Hydrogen in a hard sphere with a cubic field and an axial octupole

In atomic units and without spin, H = ½p² − 1/r + 0.03(x⁴ + y⁴ + z⁴ − 3x²y² − 3y²z² − 3z²x²) + 0.01(2z³ − 3x²z − 3y²z) in the continuum ball r < 3, with ψ = 0 at its wall. Enclose E, the lowest level with L_z ≡ 0 mod 4 and even parity in y. Levels are counted within that sector.

Bounds are rounded outwards (lower ones and floors down, upper ones up). Gaps come from the printed numbers.

Split off U = 0.03(x⁴ + y⁴ + z⁴ − 3x²y² − 3y²z² − 3z²x²) + 0.01(2z³ − 3x²z − 3y²z), which is at least −1.62 − 0.54 = −2.16 in the ball. The rest separates, and local energies bound its first levels:
level | orbital (m) | at least | with U = −2.16
1 | 1s | −0.424 | −2.584
2 | 2p (0) | 0.481 | −1.679
3 | 2s | 1.111 | −1.049
4 | 3d (0) | 1.292 | −0.868
5 | 4f (0) | 2.203 | 0.043
6 | 3p (0) | 2.516 | 0.356
7 | 5g (0) | 3.237 | 1.077

Try f = (3 − r)Y(0, 0), where Y(ℓ, m) are normalized spherical harmonics with Condon–Shortley signs, taken real and going as cos mφ.
  (x⁴ + y⁴ + z⁴ − 3x²y² − 3y²z² − 3z²x²)Y(0, 0) = r⁴[(√35/21)Y(4, 4) + (1/3)Y(4, 0)], and ⟨r⁴⟩ = 135/14.
  (2z³ − 3x²z − 3y²z)Y(0, 0) = r³[(2√7/7)Y(3, 0)], and ⟨r³⟩ = 135/28.
With ⟨½p²⟩ = 5/9 and ⟨1/r⟩ = 5/6, E ≤ 5/9 − 5/6 ≤ −0.277, and the variance is 0.3351. Temple's bound E ≥ ⟨H⟩ − variance/(ρ − ⟨H⟩) needs a floor ρ under level 2 but above ⟨H⟩, and −1.679 is too low.

To raise it, replace U by sU − 2.16(1 − s), so that every level rises with s. A floor ρ for one level then stays valid at larger s. There, each negative root of (H − ρ)v = μ(H − ρ)²v in a basis gives a floor ρ + 1/μ for one of the levels below (Lehmann). With 184 polynomials, and each s chosen beforehand from their Ritz values:
s | floor used | new floors, from level 1 | seconds, given the matrices
0.3 | 1.077 for level 7 | −1.937, −1.033, −0.404, −0.179, 0.717, 1.007 | 0.01
0.4 | 1.007 for level 6 | −1.721, −0.818, −0.190, 0.049, 0.938 | 0.01
0.75 | 0.938 for level 5 | −0.967, −0.070, 0.554, 0.844 | 0.01
0.85 | 0.844 for level 4 | −0.751, 0.143, 0.765 | 0.01
1 | 0.765 for level 3 | −0.429, 0.462 | 0.01
With ρ = 0.462 as the floor for level 2, the single function f gives E ≥ −0.2778 − 0.3351/0.7398 ≥ −0.74. Two orthogonal functions, each normalized, do better:
function | row of H | row of H² | coefficient
(3 − r)Y(0, 0) | −0.278, 0.441 | 0.4122, 0.5528 | 5
(3 − r)(r − 3/2)Y(0, 0) | 0.441, 1.167 | 0.5528, 3.2188 | −1
That mixture has ⟨H⟩ ≈ −10.193/26 ≈ −0.392, ⟨H²⟩ ≈ 7.9958/26 ≈ 0.3075 and variance 0.154, so −0.58 ≤ E ≤ −0.39.

Lehmann's lower bound is Temple's for the best mixture. Here it and Ritz's upper bound use polynomials in r, x, y and z that vanish at the wall, and Δ ≈ 0.890 is the distance to level 2.
degree | functions | Lehmann from 0.462 | Ritz | gap/Δ | seconds, given the matrices
1 | 1 | −0.74 | −0.27 | 0.53 | 0.003
2 | 3 | −0.58 | −0.40 | 0.20 | 0.003
3 | 6 | −0.455 | −0.422 | 0.037 | 0.003
4 | 10 | −0.440 | −0.424 | 0.018 | 0.003
5 | 16 | −0.4339 | −0.4274 | 0.0073 | 0.004
7 | 34 | −0.42814 | −0.42803 | 1.2e-4 | 0.004
9 | 61 | −0.428081 | −0.428044 | 4.2e-5 | 0.005
11 | 100 | −0.42804683 | −0.42804642 | 4.6e-7 | 0.008
The first floor, −1.679, is below E itself.

The best function has ⟨x⁴ + y⁴ + z⁴ − 3x²y² − 3y²z² − 3z²x²⟩ ≈ −0.246 (f has 0) and ⟨2z³ − 3x²z − 3y²z⟩ ≈ −0.0752 (f has 0), and its largest weights are 0.9988 on Y(0, 0), 5.6e-4 on Y(4, 0), 4.1e-4 on Y(4, 4), 1.4e-4 on Y(3, 0) and 1.0e-5 on Y(1, 0) (uncertified).

Scaling the applied fields:
factor | steps in s | level 2's floor before | after | lower | upper
0.1 | 1 | 0.265 | 0.481 | −0.42401 | −0.42400
0.3 | 1 | −0.167 | 0.414 | −0.42435 | −0.42434
0.7 | 3 | −1.031 | 0.471 | −0.42598 | −0.42597
1 | 5 | −1.679 | 0.462 | −0.42805 | −0.42804
1.3 | 7 | −2.327 | 0.449 | −0.43086 | −0.43085